A spin glass with local fields on the three-leg ladder, repeating every 18 sites

The infinite three-leg ladder consists of the integer points (x, y) with y = 0, 2 (type A) or 1 (type B), with metric R² = x² + y². Spins σ = ±1 have H = −Σ J σσ′ − Σ η σ, with bonds on the pairs at R² = 1. The couplings have period (6,0). A cell's sites are a (0,0), b (1,0), c (2,0), d (3,0), e (4,0), f (5,0), g (0,1), h (1,1), i (2,1), j (3,1), k (4,1), l (5,1), m (0,2), n (1,2), o (2,2), p (3,2), q (4,2), r (5,2). Two letters name a bond, which may cross into the next cell. Unless listed, J = 1 and η = 0.

Sample 1: J = −1 on gm, op, pq; η = −1 on c, i, n; η = 1 on r; η = −2 on o; η = 2 on k.
Sample 2: J = −1 on ab, ci, dj, gh, mr; η = −1 on b, k; η = 1 on c, g, j; η = −2 on f, l; η = 2 on h, r.
Sample 3: J = −1 on bc, bh, ci, de, ef; η = −1 on l; η = 1 on q; η = −2 on b, h; η = 2 on c.
Sample 4: J = −1 on io, jk, jp, kq, pq; η = 1 on d; η = 2 on p.

Bound each sample's ground-state energy per cell, E₀, over all configurations of the infinite lattice.

Per cell, E = −S + 2W, where S is the sum of the strengths |J| and |η|, and W is that sum over the broken (positive) terms. A loop with a negative product of J, or a path [a…b] with a negative product of J and its two end fields, must break one of these terms. If such loops and paths are weighted so that those through each term add to at most its strength, their total weight is at most W. Those tried here repeat no letter, paths have at most 6 terms, and loops must close in the infinite lattice.

Sample 1 has S = 38. Its shortest candidates have 4 terms ([ijk], [nmr], ghnm, glrm, ijpo, jkqp), and the best weights give W ≥ 3. Breaking gm, ij, jk, jp, mn, mr in 1/2 of the cells would pay for these, but gives [cdek] no break. Allowing up to 5, 6 terms (14, 47 candidates) gives 9/2, 5.
The certificate puts weight 1 on [cdek]; 1/2 on ghnm, glrm, ijpo, jkqp, [ijk], [nmr], [opqr], [klghn]. So E₀ ≥ −38 + 2·5 = −28.
Setting σ = +1 only on p breaks gm, jp, k, r (a single letter is a field), so W = 5 and E₀ = −28. The shortest loops and paths proved 60% of W. A ground state can break terms with spare strength only at zero density, and here these are ab, af, ag, bc, bh, ci, dj, ef, fl, hi, io, kl, kq, lr, no, qr, i, o.

Sample 2 has S = 43. Its shortest candidates have 3 terms ([bc], [bh], [gh], [gl], [jk], [lr]), and the best weights give W ≥ 4. Breaking jk, lr, b, g in every cell would pay for these, but gives bcih no break. Allowing up to 4, 5 terms (22, 41 candidates) gives 15/2, 8.
The certificate puts weight 1 on [gl], [lr], bcih, ghnm, [baf], [kqr]; 1/2 on dekj, [cdj], [cdef], [fekj]. So E₀ ≥ −43 + 2·8 = −27.
Setting σ = +1 only on b, c, d, h, r breaks de, hi, hn, lr, qr, b, g, j, so W = 8 and E₀ = −27. The shortest loops and paths proved 50% of W. Strength is spare on ag, fl, ij, io, jp, kl, mr, no, op, pq, h.

Sample 3 has S = 38. Its shortest candidate has 3 terms ([bh]), and the best weights give W ≥ 1. Breaking bh in every cell would pay for it, but gives cdji no break. Allowing up to 4 terms (9 candidates) gives 4.
The certificate puts weight 1 on [bh], cdji, eflk, [lrq]. So E₀ ≥ −38 + 2·4 = −30.
Setting σ = +1 only on c, d breaks bh, dj, ef, q, so W = 4 and E₀ = −30. The shortest loops and paths proved 25% of W. Strength is spare on ab, af, ag, bc, de, gh, gl, gm, hi, hn, io, jk, jp, kq, mn, mr, no, op, pq, b, c, h.

Sample 4 has S = 33. Its shortest candidates have 4 terms ([djp], dekj, hion, klrq), and the best weights give W ≥ 3. Breaking dj, hi, kl in every cell would pay for these, but gives bcionh no break. Allowing up to 6 terms (17 candidates) gives 4.
The certificate puts weight 1 on hion, klrq, [djp], cdekji. So E₀ ≥ −33 + 2·4 = −25.
Setting σ = +1 only on o, p breaks jk, kq, no, d, so W = 4 and E₀ = −25. The shortest loops and paths proved 75% of W. Strength is spare on ab, af, ag, bc, bh, ef, fl, gh, gl, gm, mn, mr, op, pq, p.

All this took 0.1 s.